Density-matrix bounds for HAsOH as the As–O bond stretches, (7e, 6o)

The model geometry is planar Cs, with these bond lengths in Å: As–O 1.80; O–H1 0.97; As–H2 1.53. Angles: H1–O–As 108°, H2–As–O 92°. Dihedral: H1–O–As–H2 180°. From there As–O is set to r = 1.5, 1.8, 2.2, 2.6, 3.1, 3.6 and 4.5 Å, the pieces moving rigidly. At each point H is the Coulomb Hamiltonian of 7 electrons in the 6 natural orbitals of a ²A″ CASSCF/cc-pVDZ solution, with 18 inner orbitals (14 a′, 4 a″) kept full. This finite model is defined by its integrals in double precision, and its lower bounds say nothing about the continuum.

Orbitals at 1.8 Å (Cs labels; main atomic weights):
1 (a″): O 2pπ
2 (a′): σ(O–H1); O 2p 65%, H1 1s 29%
3 (a′): σ(As–O); O 2p 69%, As 4p 26%
4 (a″): As 4pπ
5 (a′): σ*(As–O); As 4p 52%, O 2p 18%, non-valence 19%
6 (a′): σ*(O–H1); H1 1s 58%, O 2p 24%, non-valence 10%

E(r) is H's lowest doublet eigenvalue, in millihartree (mEh) from −2310.173 hartree. The correlation energy will mean its depth below Φ, the high-spin determinant of these orbitals with most weight in that state. How do the lower bounds hold up along this path, and what do they prove about its shape?

Energy bounds are rounded outwards (lower ones down, upper ones up). The gaps and percentages that follow come from the printed numbers.

⟨H⟩ is linear in the one- and two-electron density matrices (the moments), so its minimum under conditions that every state obeys is a lower bound, here certified in interval arithmetic. The minimizing moments are called the optimum. With annihilators a, occupations n = a†a and their total N, ⟨B†B⟩ ≥ 0 for any linear combination B of monomials aa (D), a†a† (Q) or a†a (G). For aaa (T1) or a†aa (T2), the three-electron terms cancel in ⟨B†B + BB†⟩ ≥ 0. With S_z = S = 1/2, the sum rules are ⟨X(N↑ − 4)⟩ = ⟨X(N↓ − 3)⟩ = ⟨XS₊⟩ = 0 for X = 1 or a†a.

Full CI gives the trial state Ψ (²A″), which is numerically exact, so the gaps below are the lower bounds' own slack.
r | natural occupations | weight of Φ | correlation energy | E ≤
1.5 Å | 2.00 1.98 1.98 1.00 0.02 0.02 | 0.98 | 54.6 | 17.042
1.8 Å | 1.99 1.98 1.97 1.01 0.03 0.02 | 0.97 | 64.3 | −64.764
2.2 Å | 1.99 1.97 1.91 1.01 0.09 0.03 | 0.94 | 80.9 | −33.383
2.6 Å | 1.99 1.97 1.71 1.01 0.30 0.03 | 0.82 | 111 | 6.232
3.1 Å | 2.00 1.98 1.34 1.00 0.66 0.02 | 0.59 | 170 | 24.688
3.6 Å | 2.00 1.98 1.15 1.00 0.85 0.02 | 0.46 | 216 | 28.730
4.5 Å | 2.00 1.98 1.04 1.00 0.96 0.02 | 0.39 | 261 | 30.188
At 3.1 Å, 3.6 Å and 4.5 Å, Φ is a poor reference. It may lie well above the Hartree–Fock determinant, which would make the relative gaps there look smaller.

Lower bounds, with each gap as a share of the correlation energy:
r | DQ | DQG | DQG+T1 | DQG+T1+T2
1.5 Å | −170.6 (344%) | 15.449 (2.9%) | 16.502 (0.99%) | 16.946 (0.18%)
1.8 Å | −300 (366%) | −67.09 (3.6%) | −65.633 (1.4%) | −64.933 (0.26%)
2.2 Å | −340 (379%) | −36.90 (4.3%) | −34.874 (1.8%) | −33.584 (0.25%)
2.6 Å | −387 (354%) | 2.28 (3.6%) | 4.777 (1.3%) | 6.099 (0.12%)
3.1 Å | −420 (262%) | 21.44 (1.9%) | 24.024 (0.39%) | 24.637 (0.030%)
3.6 Å | −454 (223%) | 26.24 (1.2%) | 28.300 (0.20%) | 28.713 (0.0079%)
4.5 Å | −507 (206%) | 28.463 (0.66%) | 29.944 (0.093%) | 30.180 (0.0031%)
mean seconds | 0.09 | 0.2 | 0.3 | 2.0

Next is the DQG optimum, uncertified. An eigenvalue is the least value of a condition's mean square over B with coefficients of norm 1 (– if above −10⁻⁵). At 4.5 Å another doublet is so close that the optimum may resemble a mixture of states.
r | DQG gap | largest difference from Ψ's occupations | T1 eigenvalue | T2 eigenvalue | gap closed by T1
1.5 Å | 1.593 | 0.0011 | −0.0014 | −0.0020 | 66%
1.8 Å | 2.326 | 0.0022 | −0.0022 | −0.0032 | 63%
2.2 Å | 3.517 | 0.0061 | −0.0037 | −0.0060 | 58%
2.6 Å | 3.952 | 0.0073 | −0.0052 | −0.0084 | 63%
3.1 Å | 3.248 | 0.014 | −0.0056 | −0.0088 | 80%
3.6 Å | 2.49 | 0.027 | −0.0052 | −0.0079 | 83%
4.5 Å | 1.725 | 0.029 | −0.0052 | −0.0078 | 86%

At 1.8 Å, Ψ has the leading weights |222100⟩ 0.968, |220120⟩ 0.0098, |202102⟩ 0.0080 (digits are occupations of that point's natural orbitals, in order). The DQG optimum violates T1, for example on orbitals 2 [σ(O–H1)], 3 [σ(As–O)], 5 [σ*(As–O)] and 6 [σ*(O–H1)]. Take B₁ = a₅↓a₂↓a₂↑ and B₂ = a₆↓a₃↓a₂↑ (braces are anticommutators).
rounded mean of | Ψ | DQG
{B₁†, B₁} = n₂↑n₂↓n₅↓ + (1−n₂↑)(1−n₂↓)(1−n₅↓) = 1 − n₂↑ − n₂↓ − n₅↓ + n₂↑n₂↓ + n₂↑n₅↓ + n₂↓n₅↓ | 0.0203 | 0.0211
{B₂†, B₂} = n₂↑n₃↓n₆↓ + (1−n₂↑)(1−n₃↓)(1−n₆↓) | 0.0043 | 0.0030
{B₁†, B₂} = [n₂↑ + (1−n₂↑)]a†₂↓a†₅↓a₆↓a₃↓ = a†₂↓a†₅↓a₆↓a₃↓ | −0.0091 | −0.0095
In the last column the cross term's size exceeds the Cauchy–Schwarz limit √(0.0211×0.0030) = 0.0080. For B = B₁ + 2B₂, ⟨B†B + BB†⟩ = 0.0211 + 4×0.0030 − 4×0.0095 = −0.0049, against 0.0011 in Ψ. Alone, this 2×2 block gains next to nothing.

That optimum also violates T2, for example on orbitals 2 [σ(O–H1)], 3 [σ(As–O)], 5 [σ*(As–O)] and 6 [σ*(O–H1)]. Take B₁ = a†₆↑a₅↓a₂↓ and B₂ = a†₆↑a₆↓a₃↓.
rounded mean of | Ψ | DQG
{B₁†, B₁} = n₂↓n₅↓(1−n₆↑) + (1−n₂↓)(1−n₅↓)n₆↑ = n₆↑ + n₂↓n₅↓ − n₂↓n₆↑ − n₅↓n₆↑ | 0.0204 | 0.0208
{B₂†, B₂} = n₃↓(1−n₆↑)n₆↓ + (1−n₃↓)n₆↑(1−n₆↓) | 0.0042 | 0.0029
{B₁†, B₂} = [(1−n₆↑) + n₆↑]a†₂↓a†₅↓a₆↓a₃↓ = a†₂↓a†₅↓a₆↓a₃↓ | −0.0091 | −0.0095
In the last column the cross term's size exceeds the Cauchy–Schwarz limit √(0.0208×0.0029) = 0.0078. For B = B₁ + 2B₂, ⟨B†B + BB†⟩ = 0.0208 + 4×0.0029 − 4×0.0095 = −0.0056, against 0.0008 in Ψ. Alone, this 2×2 block gains next to nothing.

At 2.6 Å, where the DQG gap is largest in mEh, Ψ has the leading weights |222100⟩ 0.823, |220120⟩ 0.123, |221110⟩ 0.027. The DQG optimum violates T1, for example on orbitals 2 [σ(O–H1)], 3 [σ(As–O)], 5 [σ*(As–O)] and 6 [σ*(O–H1)]. Take B₁ = a₆↑a₃↓a₂↑ and B₂ = a₆↑a₅↑a₂↓.
rounded mean of | Ψ | DQG
{B₁†, B₁} = n₂↑n₃↓n₆↑ + (1−n₂↑)(1−n₃↓)(1−n₆↑) = 1 − n₂↑ − n₃↓ − n₆↑ + n₂↑n₃↓ + n₂↑n₆↑ + n₃↓n₆↑ | 0.0010 | 0.0005
{B₂†, B₂} = n₂↓n₅↑n₆↑ + (1−n₂↓)(1−n₅↑)(1−n₆↑) | 0.0006 | −0.0006
{B₁†, B₂} = [n₆↑ + (1−n₆↑)]a†₂↑a†₃↓a₅↑a₂↓ = a†₂↑a†₃↓a₅↑a₂↓ | 0.0000 | −0.0022
The last column's −0.0006 for B₂ is already impossible, and the cross term makes it worse. For B = B₁ + B₂, ⟨B†B + BB†⟩ = 0.0005 − 0.0006 − 2×0.0022 = −0.0045, against 0.0016 in Ψ. Alone, this 2×2 block gives E ≥ 2.33, closing 1.3% of the gap.

That optimum also violates T2, for example on orbitals 2 [σ(O–H1)], 3 [σ(As–O)], 5 [σ*(As–O)] and 6 [σ*(O–H1)]. Take B₁ = a†₆↑a₅↓a₂↑ and B₂ = a†₆↑a₆↓a₃↑.
rounded mean of | Ψ | DQG
{B₁†, B₁} = n₂↑n₅↓(1−n₆↑) + (1−n₂↑)(1−n₅↓)n₆↑ = n₆↑ + n₂↑n₅↓ − n₂↑n₆↑ − n₅↓n₆↑ | 0.1415 | 0.1385
{B₂†, B₂} = n₃↑(1−n₆↑)n₆↓ + (1−n₃↑)n₆↑(1−n₆↓) | 0.0014 | −0.0007
{B₁†, B₂} = [(1−n₆↑) + n₆↑]a†₂↑a†₅↓a₆↓a₃↑ = a†₂↑a†₅↓a₆↓a₃↑ | 0.0094 | 0.0171
The last column's −0.0007 for B₂ is already impossible, and the cross term makes it worse. For B = B₁ − 5B₂, ⟨B†B + BB†⟩ = 0.1385 − 25×0.0007 − 10×0.0171 = −0.0500, against 0.0825 in Ψ. Alone, this 2×2 block gives E ≥ 2.32, closing 1.0% of the gap.

At 4.5 Å, Ψ has the leading weights |222100⟩ 0.389, |220120⟩ 0.353, |221110⟩ 0.245. The DQG optimum violates T2, for example on orbitals 2 [σ(O–H1)], 3 [σ(As–O)], 5 [σ*(As–O)] and 6 [σ*(O–H1)]. Take B₁ = a†₅↑a₆↑a₂↑ and B₂ = a†₃↓a₆↑a₂↓.
rounded mean of | Ψ | DQG
{B₁†, B₁} = n₂↑(1−n₅↑)n₆↑ + (1−n₂↑)n₅↑(1−n₆↑) = n₅↑ − n₂↑n₅↑ + n₂↑n₆↑ − n₅↑n₆↑ | 0.0010 | 0.0002
{B₂†, B₂} = n₂↓(1−n₃↓)n₆↑ + (1−n₂↓)n₃↓(1−n₆↑) | 0.0004 | 0.0001
{B₁†, B₂} = −[n₆↑ + (1−n₆↑)]a†₂↑a†₃↓a₅↑a₂↓ = −a†₂↑a†₃↓a₅↑a₂↓ | −0.0001 | 0.0020
In the last column the cross term's size exceeds the Cauchy–Schwarz limit √(0.0002×0.0001) = 0.0001. For B = B₁ − B₂, ⟨B†B + BB†⟩ = 0.0002 + 0.0001 − 2×0.0020 = −0.0037, against 0.0016 in Ψ. Alone, this 2×2 block, the better of two tried, gives E ≥ 28.488, closing 1.4% of the gap.

One point's lower bound and another's upper bound enclose E(4.5 Å) − E(1.8 Å), which the trial energies put at 94.952.
conditions | at least | at most | width over that
DQG | 28.463 − (−64.764) = 93.227 | 30.188 − (−67.09) = 97.278 | 4.3%
DQG+T1 | 29.944 − (−64.764) = 94.708 | 30.188 − (−65.633) = 95.821 | 1.2%
DQG+T1+T2 | 30.180 − (−64.764) = 94.944 | 30.188 − (−64.933) = 95.121 | 0.19%
DQG proves that 1.8 Å is the lowest of these points in this orbital space, whereas DQ cannot rule out 1.5 Å, 2.2 Å, 2.6 Å, 3.1 Å, 3.6 Å or 4.5 Å.